Hydrogen in a hard sphere with an electric field

In atomic units and without spin, H = ½p² − 1/r + 0.2z in the continuum ball r < 4, with ψ = 0 at its wall. Enclose E, the lowest level with L_z = 2. Levels are counted within that sector.

Bounds are rounded outwards (lower ones and floors down, upper ones up). Gaps come from the printed numbers.

Split off U = 0.2z, which is at least −0.8 in the ball. The rest separates, and local energies bound its first levels:
level | orbital | at least | with U = −0.8
1 | 3d | 0.6213 | −0.1787
2 | 4f | 1.1430 | 0.3430
3 | 5g | 1.7299 | 0.9299
4 | 4d | 2.0684 | 1.2684

Try f = r²(4 − r)Y(2, 2), where Y(ℓ, m) are normalized spherical harmonics with Condon–Shortley signs.
  zY(2, 2) = r[(√7/7)Y(3, 2)], and ⟨r⟩ = 14/5.
With ⟨½p²⟩ = 9/8 and ⟨1/r⟩ = 3/8, E ≤ 1.125 − 0.375 ≤ 0.7500, and the variance is 0.6184. Temple's bound E ≥ ⟨H⟩ − variance/(ρ − ⟨H⟩) needs a floor ρ under level 2 but above ⟨H⟩, and 0.3430 is too low.

To raise it, replace U by sU − 0.8(1 − s), so that every level rises with s. A floor ρ for one level then stays valid at larger s. There, each negative root of (H − ρ)v = μ(H − ρ)²v in a basis gives a floor ρ + 1/μ for one of the levels below (Lehmann). With 105 polynomials, and each s chosen beforehand from their Ritz values:
s | floor used | new floors, from level 1 | seconds, given the matrices
0.4 | 1.2684 for level 4 | 0.1298, 0.6580, 1.2478 | 0.005
1 | 1.2478 for level 3 | 0.5511, 1.1112 | 0.004
With ρ = 1.1112 as the floor for level 2, the single function f gives about 0.75000 − 0.6184/0.3612, so E ≥ −1.0. Four orthogonal functions, each normalized, do better:
function | row of H | row of H² | coefficient
r²(4 − r)Y(2, 2) | 0.75000, 0.49758, 0.21574, 0 | 1.18092, 3.12443, 0.50059, 0.29824 | 100
r²(4 − r)(r − 14/5)Y(2, 2) | 0.49758, 2.55357, 0.07807, 0.18752 | 3.12443, 13.42623, 0.57456, 1.40935 | −23
r³(4 − r)Y(3, 2) | 0.21574, 0.07807, 1.37500, 0.78062 | 0.50059, 0.57456, 3.56058, 7.90790 | −19
r³(4 − r)(r − 3)Y(3, 2) | 0, 0.18752, 0.78062, 3.79167 | 0.29824, 1.40935, 7.90790, 30.82690 | 5
That mixture has ⟨H⟩ ≈ 6210.11106/10915 ≈ 0.56895, ⟨H²⟩ ≈ 3666.85149/10915 ≈ 0.33595 and variance 0.0122, so 0.546 ≤ E ≤ 0.569.

Lehmann's lower bound is Temple's for the best mixture. Here it and Ritz's upper bound use polynomials in r, x, y and z that vanish at the wall, and Δ ≈ 0.560 is the distance to level 2.
degree | functions | Lehmann from 1.1112 | Ritz | gap/Δ | seconds, given the matrices
3 | 1 | −1.0 | 0.8 | 3.2 | 0.002
4 | 3 | 0.537 | 0.577 | 0.071 | 0.003
5 | 6 | 0.5487 | 0.5532 | 0.0080 | 0.003
6 | 10 | 0.55092 | 0.55127 | 6.3e-4 | 0.003
7 | 15 | 0.551133 | 0.551150 | 3.0e-5 | 0.003
9 | 28 | 0.55114385 | 0.55114402 | 3.0e-7 | 0.003
The first floor, 0.3430, is below E itself.

The best function has ⟨z⟩ ≈ −0.683 (f has 0), and its largest weights are 0.8799 on Y(2, 2), 0.1148 on Y(3, 2), 0.0051 on Y(4, 2), 1.1e-4 on Y(5, 2) and 1.4e-6 on Y(6, 2) (uncertified).

Scaling the applied field:
factor | steps in s | level 2's floor before | after | lower | upper
0.1 | 1 | 1.0630 | 1.1427 | 0.620633 | 0.620634
0.3 | 1 | 0.9030 | 1.1402 | 0.614867 | 0.614868
0.7 | 1 | 0.5830 | 1.1275 | 0.586451 | 0.586452
1 | 2 | 0.3430 | 1.1112 | 0.551143 | 0.551145
1.3 | 3 | 0.1030 | 1.0888 | 0.504844 | 0.504845